The order of the low levels of two electrons on charges 3/2, 3/2, 1 and 3/2 (60° rhombus, R = 1.5 bohr)

Two electrons move in the continuum around fixed point charges: X(1), X(2), X(3) and X(4) go round a rhombus of side R, whose angle at X(1) is 60°, where R = 1.5. In atomic units Ĥ = h₁ + h₂ + 1/r₁₂, with h = −∇²/2 − (3/2)/r_X(1) − (3/2)/r_X(2) − 1/r_X(3) − (3/2)/r_X(4). Energies omit the Coulomb energy among the centres, 2·(3/2)/1.5 + 3·(9/4)/1.5 + (3/2)/2.598 ≈ 7.077. The point group is C2v, with X(1) at (0, 0, 1.18), X(2) at (0, 0.75, −0.12), X(3) at (0, 0, −1.42) and X(4) at (0, −0.75, −0.12). Levels are numbered 1¹A₁, 2¹A₁, … in each sector. How much of their order can be proved?

Bounds are rounded outwards (lower ones down, upper ones up). Gaps come from the printed numbers.

The states of h below −0.79 are counted by the eigenvalues above 1 of its Birman–Schwinger kernel. Expanding that in 1540 Sturmians, with a bound on the rest, shows that eigenvalue number 29 is at most 0.961, so there are only 28: 12×a₁ + 7×b₂ + 6×b₁ + 3×a₂. Gaussian orbitals |i⟩ approximate those, and 2×b₁ + 4×a₁ + 2×b₂ + a₂ more allow for correlation. Bounds on their residuals prove h ≥ Σ eᵢ|i⟩⟨i| − 0.79(1 − P), where P projects on all 37. These are the main ones used below, with their radius about the centre of charge, their mean inverse distance from each kind of centre (which shows where they sit) and their e:

orbital | √⟨r²⟩ | ⟨1/r_X(1)⟩ | ⟨1/r_X(2)⟩ | ⟨1/r_X(3)⟩ | e
1a₁ | 1.04 | 0.92 | 1.15 | 0.68 | −4.213
2a₁ | 1.46 | 1.30 | 0.74 | 0.75 | −3.094
1b₂ | 1.29 | 0.64 | 1.22 | 0.61 | −3.052
1b₁ | 1.67 | 0.61 | 0.68 | 0.54 | −2.271
3a₁ | 1.8 | 0.69 | 0.71 | 1.07 | −2.208
4a₁ | 2.3 | 0.53 | 0.56 | 0.46 | −1.775
2b₂ | 2.2 | 0.59 | 0.56 | 0.49 | −1.650

Without repulsion a configuration has its bare energy, the sum of its e. A state with an electron outside P is only known to lie above −4.213 − 0.79 = −5.003, a ceiling on every bound from these orbitals. Bazley's projection restores part of the repulsion: by Cauchy–Schwarz, 1/r₁₂ is at least the operator that is (Q r₁₂ Q)⁻¹ on a set Q of configurations and 0 elsewhere, so that replacement lowers every level. Here Q holds all 1369 products, and the true Ĥ in the same space gives upper bounds (33 s). Each gap is relative to the level's distance below the one-electron ion at −4.211.

level | leading configuration (uncertified) | its bare energy | lower | upper | gap
1¹A₁ | (1a₁)² 97% | −4.213 − 4.213 = −8.426 | −7.580 | −7.540 | 1.2%
1³A₁ | 1a₁ 2a₁ 99% | −4.213 − 3.094 = −7.307 | −6.735 | −6.718 | 0.68%
1³B₂ | 1a₁ 1b₂ 99% | −4.213 − 3.052 = −7.265 | −6.660 | −6.646 | 0.57%
2¹A₁ | 1a₁ 2a₁ 95% | −4.213 − 3.094 = −7.307 | −6.510 | −6.449 | 2.7%
1¹B₂ | 1a₁ 1b₂ 94% | −4.213 − 3.052 = −7.265 | −6.372 | −6.310 | 3.0%
1³B₁ | 1a₁ 1b₁ 98% | −4.213 − 2.271 = −6.484 | −5.927 | −5.915 | 0.70%
2³A₁ | 1a₁ 3a₁ 97% | −4.213 − 2.208 = −6.421 | −5.887 | −5.868 | 1.1%
3¹A₁ | 1a₁ 3a₁ 78% | −4.213 − 2.208 = −6.421 | −5.864 | −5.840 | 1.5%
1¹B₁ | 1a₁ 1b₁ 95% | −4.213 − 2.271 = −6.484 | −5.829 | −5.800 | 1.8%
2¹B₂ | 2a₁ 1b₂ 73% | −3.094 − 3.052 = −6.146 | −5.570 | −5.551 | 1.4%
2³B₂ | 2a₁ 1b₂ 99% | −3.094 − 3.052 = −6.146 | −5.569 | −5.549 | 1.5%
3³A₁ | 1a₁ 4a₁ 96% | −4.213 − 1.775 = −5.988 | −5.533 | −5.518 | 1.1%
4¹A₁ | 1a₁ 4a₁ 72% | −4.213 − 1.775 = −5.988 | −5.529 | −5.504 | 1.9%
5¹A₁ | (2a₁)² 57% | −3.094 − 3.094 = −6.188 | −5.442 | −5.369 | 6.3%
3³B₂ | 1a₁ 2b₂ 96% | −4.213 − 1.650 = −5.863 | −5.390 | −5.372 | 1.6%

The same calculation puts every other level at −5.348 or above, so exactly 8·1 + 7·3 = 29 states lie lower, counting each level's spin and spatial degeneracy. The proved order is 1¹A₁ < 1³A₁ < 1³B₂ < 2¹A₁ < 1¹B₂ < 1³B₁ < 2³A₁ < 3¹A₁ < 1¹B₁ < {2¹B₂, 2³B₂} < {3³A₁, 4¹A₁} < {5¹A₁, 3³B₂}, with overlapping enclosures in braces. Repulsion puts 4¹A₁ below 5¹A₁, although 1a₁ 4a₁ starts 0.200 above (2a₁)².

Separate Temple–Lehmann bounds with correlated Gaussians narrow 1¹A₁ to [−7.5446634, −7.5446203], 1³A₁ to [−6.7202048, −6.7201274] and 1³B₂ to [−6.6475379, −6.6474813].

Where one configuration makes up at least half of both a triplet and a singlet of the same symmetry, the best of these enclosures test Hund's rule. The means are those of the pure configuration in each spin:

configuration | levels | ⟨r₁₂⟩ | ⟨1/r₁₂⟩ | singlet − triplet | lower level
1a₁ 2a₁ | 1³A₁, 2¹A₁ | 1.89, 1.39 | 0.602, 0.939 | [0.2101274, 0.2712048] | triplet
1a₁ 1b₂ | 1³B₂, 1¹B₂ | 1.79, 1.26 | 0.634, 1.06 | [0.2754813, 0.3375379] | triplet
1a₁ 1b₁ | 1³B₁, 1¹B₁ | 1.95, 1.70 | 0.592, 0.754 | [0.086, 0.127] | triplet
1a₁ 3a₁ | 2³A₁, 3¹A₁ | 2.02, 1.94 | 0.571, 0.715 | [0.004, 0.047] | triplet
2a₁ 1b₂ | 2³B₂, 2¹B₂ | 1.86, 1.80 | 0.611, 0.697 | [−0.021, 0.018] | undecided
1a₁ 4a₁ | 3³A₁, 4¹A₁ | 2.38, 2.33 | 0.491, 0.580 | [−0.011, 0.029] | undecided